A rotating quantum dot: 5 electrons (4 up, 1 down) with angular momentum 7 at coupling 2

In the 2D continuum and in oscillator units, 5 electrons (4 up, 1 down) have H = Σ (pᵢ² + rᵢ²)/2 + Σ 2/rᵢⱼ, with ten pairs. Bound the lowest energy E with total angular momentum 7.

Final and intermediate bounds are rounded outwards (lower ones down, upper ones up), with their coefficients rounded in the safe direction. Gaps come from the printed bounds.

1. No repulsion. Angular momentum 7 takes at least 7 quanta, so E ≥ 7 + 5 = 12.

2. A tangent. 1/r is convex in r², so 1/r ≥ 3/(2d) − r²/(2d³) for any d > 0, which leaves a solvable oscillator. The sum of rᵢⱼ² is the particle number times the sum of squared distances from the centre of mass, so only the relative modes soften, to a frequency Ω. Here Ω² = 1 − 10/d³ and the constant is 30/d. The 7 quanta cost 1 each in the centre of mass and Ω < 1 otherwise, so with zero-point motion the oscillators give at least 1 + 11Ω. At and near the optimized d:
d = 2.5: Ω = √(1 − 10/2.5³) = 0.6 and E ≥ 1 + 11·0.6 + 30/2.5 = 19.6
d = 2.76: Ω = √(1 − 10/2.76³) ≥ 0.7241 and E ≥ 1 + 11·0.7241 + 30/2.76 ≥ 19.834
d = 3.4: Ω = √(1 − 10/3.4³) ≥ 0.8634 and E ≥ 1 + 11·0.8634 + 30/3.4 ≥ 19.320

3. A determinant. Fill the unit oscillator's orbitals, labelled by right and left circular quanta: (0,0) (1,0) (2,0) (3,0) for spin up; (1,0) for spin down. The pair distribution follows from the form factors ⟨a|e^(ik·r)|b⟩, quoted without e^(−x/2), where x = k²/2. Each mode contributes the Laguerre polynomial Lₙ(y) on the diagonal, and the squared modulus (m!/n!)y^(n−m)[Lₘ^(n−m)(y)]² between m < n quanta, with y = x/2. The squared form factors between different orbitals are x/2 for (0,0)(1,0); x²/8 for (0,0)(2,0); x³/48 for (0,0)(3,0); x − x²/2 + x³/16 for (1,0)(2,0); 3x²/8 − x³/8 + x⁴/96 for (1,0)(3,0); 3x/2 − 3x²/2 + x³/2 − x⁴/16 + x⁵/384 for (2,0)(3,0).
The diagonal form factors sum to 5 − 7x/2 + x²/2 − x³/48, whose square is 25 − 35x + 69x²/4 − 89x³/24 + 19x⁴/48 − x⁵/48 + x⁶/2304.
Exchange removes the sum of all squared moduli, 4 + 3x²/2 − x³/2 + 11x⁴/96 − x⁵/96 + x⁶/2304 (spin up) and 1 − x + x²/4 (spin down).
Halving the rest, Σ⟨e^(ik·rᵢⱼ)⟩ = (10 − 17x + 31x²/4 − 77x³/48 + 9x⁴/64 − x⁵/192)e^(−x). By Fourier transformation, xʲe^(−x) adds to ⟨rˢ⟩ the Gaussian's value times (−s/2)(1 − s/2)…(j − 1 − s/2).
In Σ⟨1/rᵢⱼ⟩ the powers of x count as 1, 1/2, 3/4, 15/8, … times √(π/2), which gives (10 − 17/2 + 93/16 − 385/128 + 945/1024 − 315/2048)·√(π/2) ≤ 6.3590.
Its centre of mass isn't in the ground state, so the determinant is kept whole, with the oscillator energy 12, half of it kinetic.

4. The upper bound. Stretching that state by t gives ⟨H⟩ ≤ 6/t² + 6t² + 12.718/t. At t = 1.23, E ≤ 23.384.

Result: 19.834 ≤ E ≤ 23.384. The gap is 31.2% of the trial energy's rise above step 1, 11.384.

The single tangent and the same determinant at other couplings, with gaps relative to the upper bound's rise above 12:
Coupling 0.4: 13.6737 ≤ 1 + 11·√(1 − 2/2.43³) + 6/2.43 ≤ E ≤ 6(1.05² + 1/1.05²) + 2.5436/1.05 ≤ 14.4797, a gap of 32.5%
Coupling 1.2: 16.850 ≤ 1 + 11·√(1 − 6/2.6³) + 18/2.6 ≤ E ≤ 6(1.15² + 1/1.15²) + 7.6308/1.15 ≤ 19.108, a gap of 31.8%
Coupling 3: 23.347 ≤ 1 + 11·√(1 − 15/2.94³) + 45/2.94 ≤ E ≤ 6(1.33² + 1/1.33²) + 19.077/1.33 ≤ 28.349, a gap of 30.6%
Coupling 5: 29.811 ≤ 1 + 11·√(1 − 25/3.25³) + 75/3.25 ≤ E ≤ 6(1.5² + 1/1.5²) + 31.795/1.5 ≤ 37.364, a gap of 29.8%
Coupling 10: 43.83 ≤ 1 + 11·√(1 − 50/3.87³) + 150/3.87 ≤ E ≤ 6(1.8² + 1/1.8²) + 63.59/1.8 ≤ 56.62, a gap of 28.7%

Second case. 5 electrons (3 up, 2 down) have H = Σ (pᵢ² + rᵢ²)/2 + Σ 2/rᵢⱼ, with ten pairs.

1. No repulsion. As in the last case.

2. A tangent. As in the last case.

3. A determinant. Fill the unit oscillator's orbitals, labelled by right and left circular quanta: (1,0) (2,0) (3,0) for spin up; (0,0) (1,0) for spin down. The squared form factors between different orbitals are x − x²/2 + x³/16 for (1,0)(2,0); 3x²/8 − x³/8 + x⁴/96 for (1,0)(3,0); 3x/2 − 3x²/2 + x³/2 − x⁴/16 + x⁵/384 for (2,0)(3,0); x/2 for (0,0)(1,0).
The diagonal form factors sum to 5 − 7x/2 + x²/2 − x³/48, whose square is 25 − 35x + 69x²/4 − 89x³/24 + 19x⁴/48 − x⁵/48 + x⁶/2304.
Exchange removes the sum of all squared moduli, 3 − x + 5x²/4 − 13x³/24 + 11x⁴/96 − x⁵/96 + x⁶/2304 (spin up) and 2 + x²/4 (spin down).
Halving the rest, Σ⟨e^(ik·rᵢⱼ)⟩ = (10 − 17x + 63x²/8 − 19x³/12 + 9x⁴/64 − x⁵/192)e^(−x).
In Σ⟨1/rᵢⱼ⟩ the powers of x count as 1, 1/2, 3/4, 15/8, … times √(π/2), which gives (10 − 17/2 + 189/32 − 95/32 + 945/1024 − 315/2048)·√(π/2) ≤ 6.5255.
Its centre of mass isn't in the ground state, so the determinant is kept whole, with the oscillator energy 12, half of it kinetic.

4. The upper bound. Stretching that state by t gives ⟨H⟩ ≤ 6/t² + 6t² + 13.051/t. At t = 1.24, E ≤ 23.653.

Result: 19.834 ≤ E ≤ 23.653. The gap is 32.8% of the trial energy's rise above step 1, 11.653.

The single tangent and the same determinant at other couplings, with gaps relative to the upper bound's rise above 12:
Coupling 0.4: 13.6737 ≤ 1 + 11·√(1 − 2/2.43³) + 6/2.43 ≤ E ≤ 6(1.05² + 1/1.05²) + 2.6102/1.05 ≤ 14.5431, a gap of 34.2%
Coupling 1.2: 16.850 ≤ 1 + 11·√(1 − 6/2.6³) + 18/2.6 ≤ E ≤ 6(1.15² + 1/1.15²) + 7.8306/1.15 ≤ 19.282, a gap of 33.4%
Coupling 3: 23.347 ≤ 1 + 11·√(1 − 15/2.94³) + 45/2.94 ≤ E ≤ 6(1.34² + 1/1.34²) + 19.5765/1.34 ≤ 28.725, a gap of 32.2%
Coupling 5: 29.811 ≤ 1 + 11·√(1 − 25/3.25³) + 75/3.25 ≤ E ≤ 6(1.5² + 1/1.5²) + 32.6275/1.5 ≤ 37.919, a gap of 31.3%
Coupling 10: 43.83 ≤ 1 + 11·√(1 − 50/3.87³) + 150/3.87 ≤ E ≤ 6(1.8² + 1/1.8²) + 65.255/1.8 ≤ 57.55, a gap of 30.1%

Those upper bounds use this case's own determinant. H doesn't involve spin, so every level of the more polarized first case also occurs here, and its upper bounds carry over. At coupling 2 that improves 23.653 to E ≤ 23.384.